Young-diagram inequalities for the SU(4) twisted triangular tube

For each n ∈ ℤ, the sites aₙ, bₙ and cₙ have four states (colours), P swaps two sites, and

H = Σₙ [P(aₙ, bₙ) + P(bₙ, cₙ) + P(aₙ, cₙ) + P(aₙ, aₙ₊₁) + P(bₙ, bₙ₊₁) + P(cₙ, cₙ₊₁) + P(aₙ, bₙ₊₁) + P(bₙ, cₙ₊₁) + P(cₙ, aₙ₊₁)].

Bound the ground-state energy per cell, e, in exact rationals.

Bounds are rounded outwards (lower ones down, upper ones up). The gap and percentages come from the printed bounds.

Averaged over n, let x = ⟨P(aₙ, bₙ) + P(aₙ, cₙ) + P(bₙ, cₙ)⟩/3, y = ⟨P(aₙ, aₙ₊₁) + P(bₙ, bₙ₊₁) + P(cₙ, cₙ₊₁)⟩/3 and z = ⟨P(aₙ, bₙ₊₁) + P(bₙ, cₙ₊₁) + P(cₙ, aₙ₊₁)⟩/3, so that e = 3x + 3y + 3z. A block here is two groups of sites, with one coupling inside each and one between them. The sum P(A) of all swaps in a group equals Σ(column − row) over the boxes of its Young diagram, which has at most four rows and is written by row lengths. The swaps across are P(A; B) = P(A ∪ B) − P(A) − P(B), and α⊗β → γ gives the diagrams of A, B and A ∪ B. A block's lowest level, averaged over its images under the lattice's symmetries, is a linear inequality on the means, and a linear program combines these.

Single bonds give x ≥ −1, y ≥ −1 and z ≥ −1, so e ≥ −3 − 3 − 3 = −9. Such blocks of three or four gain nothing in x, y and z alone.

Blocks of five sites:
- P(a₁, c₁, b₂; b₁, a₂) is least for [21]⊗[11] → [2111], at −5 − 0 + 1 = −4, so 3x + 2y + z ≥ −4 (the last optimum had −6).
- P(a₁, b₁, a₂; c₁, b₂) is least for [21]⊗[11] → [2111], at −5 − 0 + 1 = −4, so 3x + y + 2z ≥ −4 (was −6).
- 2P(c₁, b₂, a₃; a₂, c₂) − P(a₂, c₂) is least for [111]⊗[2] → [2111], at 2(−5 + 3 − 1) − 1 = −7, tied with [21]⊗[11] → [2111] and [21]⊗[2] → [221], so 3x + 4y + 4z ≥ −7 (was −11).
Then e = (1/5)(3x + 2y + z) + (1/5)(3x + y + 2z) + (3/5)(3x + 4y + 4z) ≥ −4/5 − 4/5 − 21/5 = −29/5 = −5.8. An optimal point is x = −11/15, y = −3/5, z = −3/5.

Blocks of six sites:
- P(b₁, c₁, a₂, b₂; a₁, c₂) is least for [211]⊗[2] → [2211], at −5 + 2 − 1 = −4, tied with [22]⊗[11] → [2211], [22]⊗[2] → [222] and [31]⊗[11] → [3111], so 2x + y + z ≥ −2 (was −8/3).
- P(a₁, c₁, b₂, a₃, b₃; a₂) is least for [221]⊗[1] → [2211], at −5 + 2 = −3, tied with [311]⊗[1] → [3111], so x + 2y + 2z ≥ −3 (was −47/15).
Then e = (2x + y + z) + (x + 2y + 2z) ≥ −2 − 3 = −5. An optimal point is x = −1/3, y = −1/3, z = −1.

All two-group blocks of up to six among nine consecutive sites (ordered a₁, b₁, c₁, a₂, …), with 9 unknowns, stay at −5.

From above, take products of antisymmetrized blocks. A swap is −1 inside one, and between blocks its mean is the chance of equal colours. Periods of 1, 2, 3 and 4 cells were searched.
- Single sites, repeated every three cells: give colour 1 to a₁, c₂, b₃, colour 2 to b₁, a₂, c₃ and colour 3 to c₁, b₂, a₃. Then x = 0, y = 0 and z = 0, so e ≤ 0.
- Pairs, repeated every four cells: antisymmetrize a₁b₁ in colours {1, 2}, c₁a₂ in colours {3, 4}, b₂c₃ in colours {3, 4}, c₂a₃ in colours {1, 2}, b₃c₄ in colours {1, 2} and a₄b₄ in colours {3, 4}. Then x = (−2×1 + 2×1/2 + 8×0)/12 = −1/12, y = 0 and z = (−4×1 + 4×1/2 + 4×0)/12 = −1/6, so e ≤ −3/4 = −0.75.
- Up to four sites, repeated every four cells: antisymmetrize a₁b₁c₁b₂ in a singlet, a₂c₂a₃b₃ in a singlet and c₃a₄b₄c₄ in a singlet. Then x = (−8×1 + 4×1/4)/12 = −7/12, y = (9×1/4 − 3×1)/12 = −1/16 and z = (8×1/4 − 4×1)/12 = −1/6, so e ≤ −39/16 = −2.4375.

Numerically, weighted clusters of 8 sites certify e ≥ −4.928 (0.6 s for the best cluster tried), and a matrix-product state of bond dimension 32 certifies e ≤ −2.967 (30 s). The gap between the rational bounds −5 and −39/16 is 2.56, about 49% of the best upper bound's depth below the infinite-temperature energy of 2.25.

The matrix-product state has x = −0.411, y = −0.305 and z = −0.273 (uncertified).

With coupling J on the z bonds, e = 3x + 3y + 3Jz. Other blocks then matter too:
- 2P(c₁, a₂; a₁) − P(c₁, a₂) is least for [11]⊗[1] → [111], at 2(−3 + 1) − (−1) = −3, tied with [2]⊗[1] → [21], so 2x + 2y − z ≥ −3.

J | optimal x, y, z | e ≥
0 to 1/2 | −1/2, −1, 0 | −9/2
1/2 to 1 | −1/3, −1, −1/3 | −4 − J
1 to 4 | −1/3, −1/3, −1 | −2 − 3J